Bounds from closed walks for the Hubbard model on the edge-centred cubic lattice at n = 1

Spin-½ electrons move on an infinite three-dimensional lattice with sites A, B, C and D in each cell. Each cell's bonds, with the far end's cell offset in brackets, are A–B, A–C, A–D, B–A(1,0,0), C–A(0,1,0), D–A(0,0,1). Coordination numbers are 6 for A, and 2 for B, C and D.

  H = −Σ_bonds t T_ij + Σ_sites U d_i,

with T_ij = Σ_σ (c†_iσ c_jσ + h.c.), n_i = n_i↑ + n_i↓ and d_i = n_i↑ n_i↓. Here t = 1 and U = 4. There is n = 1 electron per site, and e is the ground-state energy per site. What do closed walks prove about e and ⟨d⟩?

Bounds are rounded outwards (lower ones down, upper ones up), and a tiny safety margin can shift even round values. Gaps come from the printed bounds, as does the percentage after “at least”, which is rounded down.

The Langer–Mattis bound. The lattice is bipartite, with A on one side and B, C and D on the other, so averaging over particle–hole conjugation makes every ⟨n_iσ⟩ = ½. Then b_iσ = (2n_i,−σ − 1)c_iσ has {b, b†} = 1 and ⟨{c, b†}⟩ = 0, so c and b obey Pauli's principle as two orbitals would. Since d = (c†b + b†c)/4 + n_σ/2, H is quadratic in them apart from U/4 per site, and a level ε of the hopping matrix gives the block [[ε, 0.5], [0.5, 0]] for each spin. Filling the negative levels gives
  e ≥ 1 − avg √(ε² + 1),
where avg is the mean over that matrix's spectrum. The Fermi sea in a staggered magnetic field ±Δ has ⟨d_i⟩ = ¼ − m_i², m_i being its staggered shift of ⟨n_i↑⟩. With |U|m² ≥ 2Δm − Δ²/|U|,
  e ≤ 1 + Δ²/4 − avg √(ε² + Δ²).

At wave vector k the levels solve ε⁴ − (6 + 2 cos k₁ + 2 cos k₂ + 2 cos k₃)ε² = 0. Let w count the walks of j steps to each site. Then Σw², averaged over the start, is M_2j = avg ε^2j.
  From A, by j:
    1: 1 on B(−1,0,0), C(0,−1,0), D(0,0,−1), B, C, D. Σw² = 6.
    2: 6 on A; 1 on A(−1,0,0), A(0,−1,0), A(0,0,−1), A(0,0,1), A(0,1,0), A(1,0,0). Σw² = 42.
    3: 7 on 6 sites; 1 on 30 sites. Σw² = 324.
    4: 42 on A; 12 on 6 sites; 2 on 12 sites; 1 on 6 sites. Σw² = 2682.
    5: 54 on 6 sites; 14 on 24 sites; 13 on 6 sites; 2 on 48 sites; 1 on 30 sites. Σw² = 23436.
    6: 324 on A; 123 on 6 sites; 36 on 12 sites; 18 on 6 sites; 6 on 8 sites; 3 on 24 sites; 1 on 6 sites. Σw² = 213756.
  From B (and likewise C and D), by j:
    1: 1 on A, A(1,0,0). Σw² = 2.
    2: 2 on B; 1 on B(−1,0,0), C(0,−1,0), D(0,0,−1), C, D, C(1,−1,0), D(1,0,−1), B(1,0,0), C(1,0,0), D(1,0,0). Σw² = 14.
    3: 7 on A, A(1,0,0); 1 on A(−1,0,0), A(0,−1,0), A(0,0,−1), A(0,0,1), A(0,1,0), A(1,−1,0), A(1,0,−1), A(1,0,1), A(1,1,0), A(2,0,0). Σw² = 108.
    4: 14 on B; 8 on 10 sites; 2 on 4 sites; 1 on 42 sites. Σw² = 894.
    5: 54 on A, A(1,0,0); 14 on 8 sites; 13 on A(−1,0,0), A(2,0,0); 2 on 16 sites; 1 on 10 sites. Σw² = 7812.
    6: 108 on B; 68 on 8 sites; 67 on B(−1,0,0), B(1,0,0); 28 on 4 sites; 16 on 24 sites; 15 on 16 sites; 14 on B(−2,0,0), B(2,0,0); 4 on 4 sites; 2 on 60 sites; 1 on 42 sites. Σw² = 71252.
So M_2 = (6 + 3 × 2)/4 = 3, M_4 = (42 + 3 × 14)/4 = 21, M_6 = (324 + 3 × 108)/4 = 162, M_8 = (2682 + 3 × 894)/4 = 1341, M_10 = 11718 and M_12 = 106878.

In x = ε², the square root has negative even derivatives and positive odd ones. So Gauss's quadrature overestimates its mean, and Radau's, with an extra node at x = 0, underestimates it.
  One Gauss node, at M_2: e ≥ 1 − √(3 + 1) ≥ −1.0000.
  One Radau node, at M_4/M_2 = 7 with weight M_2²/M_4 = 3/7, and Δ = 1.6: 1 + 0.64 − (4/7) × 1.6 − (3/7)√(7 + 2.56) gives e ≤ −0.5993.
More nodes are zeros of the orthogonal polynomials P_(j+1) = εP_j − a_j P_(j−1), with a_j = 3, 4, 1.25, 5.55, 252/185, 35570/6993. Each sum is of weight × square root, and its bound is certified from unrounded values.
  Gauss, to M_6: 4x² − 33x + 15 = 0 at 0.48280 and 7.76720; 0.65444 × 1.21770 + 0.34556 × 2.96095 ≈ 1.82010, so e ≥ −0.8201.
  Radau, to M_8, Δ = 1.6: 5x² − 69x + 213 = 0 at 4.66170 and 9.13830; 0.52113 × 1.60000 + 0.30739 × 2.68732 + 0.17148 × 3.42028 ≈ 2.24637, so e ≤ −0.6063.
  Gauss, to M_10: 37x³ − 561x² + 1992x − 189 = 0 at 0.09754, 5.44250 and 9.62212; 0.55343 × 1.04764 + 0.32321 × 2.53821 + 0.12336 × 3.25916 ≈ 1.80222, so e ≥ −0.8023.
  Radau, to M_12, Δ = 1.6: 189x³ − 3827x² + 23442x − 41919 = 0 at 3.17914, 6.78064 and 10.28890; 0.50912 × 1.60000 + 0.15768 × 2.39565 + 0.26495 × 3.05625 + 0.06825 × 3.58454 ≈ 2.24674, so e ≤ −0.6067.
Walks of 16 steps give −0.8004 ≤ e ≤ −0.6067, and of 24 or 32 steps give −0.8001 ≤ e ≤ −0.6067, in 0.1 s. By Radau's rule the lower formula is at most −0.8000.

Anderson's bound instead spreads one cell of H − μN over equivalent terms of an operator h on the sites B011 C101 D110 A111 B111 C111, numbered from 1, and takes its lowest level over all particle numbers. Sites are named by position, so B100 is site B of cell (1,0,0). The best weights, at μ = 2, round to
  h = −6(T_14 + T_24 + T_34 + T_45 + T_46)/5 + 4 d_4 + 12(d_1 + d_2 + d_3 + d_5 + d_6)/5 − 2 n_4 − 6(n_1 + n_2 + n_3 + n_5 + n_6)/5.
With 0, 1, 2, … electrons the lowest levels are about 0.00, −4.31, −7.65, −8.70, −9.76, −10.78, −11.570, −10.78, −9.76, −8.70, −7.65, −4.31, 0.00. The proved minimum gives e ≥ [−11.5700 + 2 × 4]/4 = −0.8925.
Below, U varies, and the best bounds' gap is relative to |upper bound|.
U | Langer–Mattis | cluster | upper bound | gap
1 | −1.0762 | −1.2157 | −1.0142 | 6.1%
2 | −0.9717 | −1.0983 | −0.8540 | 14%
4 | −0.8001 | −0.8925 | −0.6067 | 32%
8 | −0.5687 | −0.6001 | −0.3530 | 61%
16 | −0.3416 | −0.3306 | −0.1845 | 79%
The cluster is better at U = 16. At large U the two formulas tend to −6/|U| and −3/|U|.

At U = 4, a Hartree–Fock state (local spins up to 0.42, a net spin of 0.25 per site) improves the upper bound to −0.6246, so at least 9% of the gap between the two 32-step bounds lies on the upper side. Thus −0.8001 ≤ e ≤ −0.6246. The lower bound comes from walks of 32 steps, by a separate certificate that is not shown. Since e is concave in U with slope ⟨d⟩, the chord to U = 16 gives ⟨d⟩ ≥ (−0.3306 + 0.6246)/12 ≥ 0.024, and that to U = 0 gives ⟨d⟩ ≤ (−0.6246 + 1.2097)/4 ≤ 0.147. The bound −1.2097 at U = 0 is from the same Gauss rule. Uncertified, the lower formula's slope is 0.075, and the best trial state has 0.104.